A Schur complement for the Bose–Hubbard model on a triangle

The bonds ⟨ij⟩ are 1–2, 1–3, 2–3. N bosons have H = −Σ t(bᵢ†bⱼ + bⱼ†bᵢ) + Σ U nᵢ(nᵢ − 1)/2. Enclose the lowest eigenvalue E₀ for
  (a) N = 4; t = 2; U = 3
  (b) N = 4; t = 2; U = −1

Bounds, including intermediate ones, are rounded outwards (lower ones down, upper ones up). Percentages come from the rounded numbers as printed.

(a) Use the symmetric wavefunction ψ of the N positions, labelled by the sites' occupations. A hop from a site with n bosons then carries a factor n. No off-diagonal element is positive, so by Perron–Frobenius some ground state is nonnegative and has every symmetry. Up to the site permutations (1 2 3) and (1 2), the amplitudes (with their weights) are ψ₁ on 400 (3), ψ₂ on 310 (24), ψ₃ on 220 (18), ψ₄ on 211 (36). The weight w counts the configurations that share an amplitude, times N!/Π nᵢ!. H is symmetric for the squared norm Σ wψ², and ⟨H⟩ = Σ wψ(Hψ)/Σ wψ². On the amplitudes, H acts as
  (Hψ)₁ = 18ψ₁ − 16ψ₂
  (Hψ)₂ = −2ψ₁ + 7ψ₂ − 6ψ₃ − 6ψ₄
  (Hψ)₃ = −8ψ₂ + 6ψ₃ − 8ψ₄
  (Hψ)₄ = −4ψ₂ − 4ψ₃ − 5ψ₄

Single out ψ₄, which has the lowest diagonal entry. Call its index a, and write Hₐₖ for the coefficient of ψₖ in (Hψ)ₐ. The block Q of the other amplitudes has no positive off-diagonal element. So for any positive vector u, it exceeds the diagonal matrix of the ratios dₖ = (Qu)ₖ/uₖ by a sum of squares. Eliminating those amplitudes then proves H ≥ E, if E is below every dₖ and Σₖ HₐₖHₖₐ/(dₖ − E) ≤ Hₐₐ − E. With u = (1, …, 1) the ratios are 2, −1, −2, and E = −10.98 passes:
  24/(−1 + 10.98) + 32/(−2 + 10.98) ≤ 5.9683 ≤ −5 + 10.98 = 5.98.

With u = (3, 4, 5) the ratios are −10/3, −2, −2/5, and E = −10.81 passes:
  24/(−2 + 10.81) + 32/(−2/5 + 10.81) ≤ 5.7982 ≤ −5 + 10.81 = 5.81.

For an upper bound, ψ = (2, 4, 5, 6) has Hψ = (−28, −42, −50, −66) and ⟨H⟩ = (−168 − 4032 − 4500 − 14256)/(12 + 384 + 450 + 1296) = −3826/357 ≤ −10.7170. Second-order perturbation theory, Hₐₐ − Σₖ HₐₖHₖₐ/(Hₖₖ − Hₐₐ), gives −5 − 2 − 32/11 ≈ −9.909, provably too high.

Hence −10.81 ≤ E₀ ≤ −10.7170, a gap of 0.68% of the trial energy's depth below the best unsymmetrized configuration (at 3). Numerically (uncertified) E₀ ≈ −10.7284, so the lower bound has 88% of the slack.

(b) Now
  (Hψ)₁ = −6ψ₁ − 16ψ₂
  (Hψ)₂ = −2ψ₁ − 5ψ₂ − 6ψ₃ − 6ψ₄
  (Hψ)₃ = −8ψ₂ − 2ψ₃ − 8ψ₄
  (Hψ)₄ = −4ψ₂ − 4ψ₃ − 9ψ₄

Single out ψ₄. With u = (4, 3, 3) the ratios are −18, −41/3, −10, and E = −18.2 passes:
  24/(−41/3 + 18.2) + 32/(−10 + 18.2) ≤ 9.1966 ≤ −9 + 18.2 = 9.2.

With u = (16, 12, 11) the ratios are −18, −79/6, −118/11, and E = −18.15 passes:
  24/(−79/6 + 18.15) + 32/(−118/11 + 18.15) ≤ 9.1272 ≤ −9 + 18.15 = 9.15.

For an upper bound, ψ = (13, 10, 9, 8) has Hψ = (−238, −178, −162, −148) and ⟨H⟩ = (−9282 − 42720 − 26244 − 42624)/(507 + 2400 + 1458 + 2304) ≤ −18.1241. Second-order perturbation theory gives −9 − 6 − 32/7 ≈ −19.571, provably too low.

Hence −18.15 ≤ E₀ ≤ −18.1241, a gap of 0.21% of the trial energy's depth below the best unsymmetrized configuration (at −6). Numerically E₀ ≈ −18.1300, so the lower bound has 77% of the slack.